Ground-state phase diagram of the Ising model on the ruby lattice

The infinite ruby lattice has sites (−1,−1), (2,−1), (1,1), (3,1), (−1,2), (1,3), repeated with periods (5,0) and (0,5), with metric R² = x² + xy + y². Each site has a spin σ = ±1, and H = Σ J σᵢσⱼ + Σ Y σᵢσⱼσₖσₗ, counting each pair once, with couplings labelled by symmetry class. Y acts on every image of the 4-site cluster (2,−1), (1,1), (3,1), (1,3) (2 per site).

class | R² | example | pairs per site
1 | 3 | (2,−1) to (1,1) | 1
2 | 4 | (1,1) to (3,1) | 1

Bound the ground-state energy per site, E₀, for all real J₁, J₂ and Y.

With spatial averages C = ⟨σᵢσⱼ⟩ and U = ⟨σᵢσⱼσₖσₗ⟩, the energy per site is E = J₁C₁ + J₂C₂ + 2YU. An inequality that holds in every state of a small cluster can be averaged over all the cluster's symmetry images. That makes it a linear constraint on these moments in any configuration, periodic or not. Below, a, b, c, … are the values on a cluster's sites, in order, and brackets give the classes of their pairs.

On the equilateral triangle a (1,1), b (3,1), c (1,3) [all pairs in class 2], ⟨(a+b+c)²⟩ = 3 + 6C₂ ≥ 1, as the sum is odd, so L₁ = 1 + 3C₂ ≥ 0.
On the 4-site cluster a (2,−1), b (1,1), c (3,1), d (1,3), add these lines, whose means follow the arrows:
  −ab → −C₁
  −cd → −C₂
  abcd → U
Over 2⁴ states the least sum is −1, so L₂ = 1 − C₁ − C₂ + U ≥ 0.
On the sites of L₂, add:
  −ab → −C₁
  cd → C₂
  −abcd → −U
Over 2⁴ states the least sum is −1, so L₃ = 1 − C₁ + C₂ − U ≥ 0.
On the sites of L₂, add:
  ab → C₁
  −cd → −C₂
  −abcd → −U
Over 2⁴ states the least sum is −1, so L₄ = 1 + C₁ − C₂ − U ≥ 0.
On the sites of L₂, add:
  ab → C₁
  cd → C₂
  abcd → U
Over 2⁴ states the least sum is −1, so L₅ = 1 + C₁ + C₂ + U ≥ 0.
On a (2,−1), b (4,−1), c (1,1), d (3,1), e (1,3), add:
  ab → C₂
  −(acde + bcde) → −2U
Over 2⁵ states the least sum is −1, so L₆ = 1 + C₂ − 2U ≥ 0.
On the sites of L₆, add:
  ab → C₂
  acde + bcde → 2U
Over 2⁵ states the least sum is −1, so L₇ = 1 + C₂ + 2U ≥ 0.

These enclose a polytope with 6 vertices. As E is linear, its least value at a vertex bounds E₀ from below.

vertex | k with Lₖ = 0 | C₁ | C₂ | U | E
I | 2, 3, 4, 6 | 1 | 1 | 1 | J₁ + J₂ + 2Y
II | 1, 3, 6 | 1/3 | −1/3 | 1/3 | (J₁ − J₂ + 2Y)/3
III | 1, 5, 7 | −1/3 | −1/3 | −1/3 | (−J₁ − J₂ − 2Y)/3
IV | 2, 4, 5, 7 | −1 | 1 | −1 | J₂ − J₁ − 2Y
V | 1, 2, 3, 7 | 1 | −1/3 | −1/3 | (3J₁ − J₂ − 2Y)/3
VI | 1, 4, 5, 6 | −1 | −1/3 | 1/3 | (2Y − 3J₁ − J₂)/3

Periodic structures realize these:
I: σ = +1 everywhere.
II: σ = −1 only where x + y ≡ 3, 4 mod 5 (6-site cell).
III: σ = −1 only where x + y ≡ 2, 3 mod 5 (6-site cell).
IV: σ = −1 only where x ≡ 1, 3 mod 5 (6-site cell).
V: σ = −1 only where y ≡ 1, 2, 8, 9 mod 10 (12-site cell).
VI: σ = −1 only where y ≡ 1, 4, 7, 8 mod 10 (12-site cell).

As all 6 are realized, the bound is always exact. A realized vertex is a ground state wherever no adjacent vertex (in brackets) is lower:
I: J₁ + 2J₂ + 2Y ≤ 0 (II), J₁ + 2Y ≤ 0 (IV), J₂ + 2Y ≤ 0 (V), 3J₁ + 2J₂ + 2Y ≤ 0 (VI).
II: J₁ + 2J₂ + 2Y ≥ 0 (I), J₁ ≥ 2Y (V), J₁ ≤ 0 (VI).
III: 2J₂ ≥ J₁ + 2Y (IV), J₁ ≥ 0 (V), 2Y ≥ J₁ (VI).
IV: J₁ + 2Y ≥ 0 (I), J₁ + 2Y ≥ 2J₂ (III), 3J₁ + 2Y ≥ 2J₂ (V), 2Y ≥ J₂ (VI).
V: J₂ + 2Y ≥ 0 (I), 2Y ≥ J₁ (II), J₁ ≤ 0 (III), 2J₂ ≥ 3J₁ + 2Y (IV).
VI: 3J₁ + 2J₂ + 2Y ≥ 0 (I), J₁ ≥ 0 (II), J₁ ≥ 2Y (III), J₂ ≥ 2Y (IV).

The last table starts from the box in which each moment has its own range, and admits the Lₖ by cluster size. It counts the region's vertices and those that a structure realizes. The searches whose results were kept took 0.3 s.

inequalities | vertices | realized | relative volume
none | 8 | 2 | 5.06
up to 3 sites | 8 | 2 | 3.38
up to 4 sites | 6 | 4 | 1.25
up to 5 sites | 6 | 6 | 1.00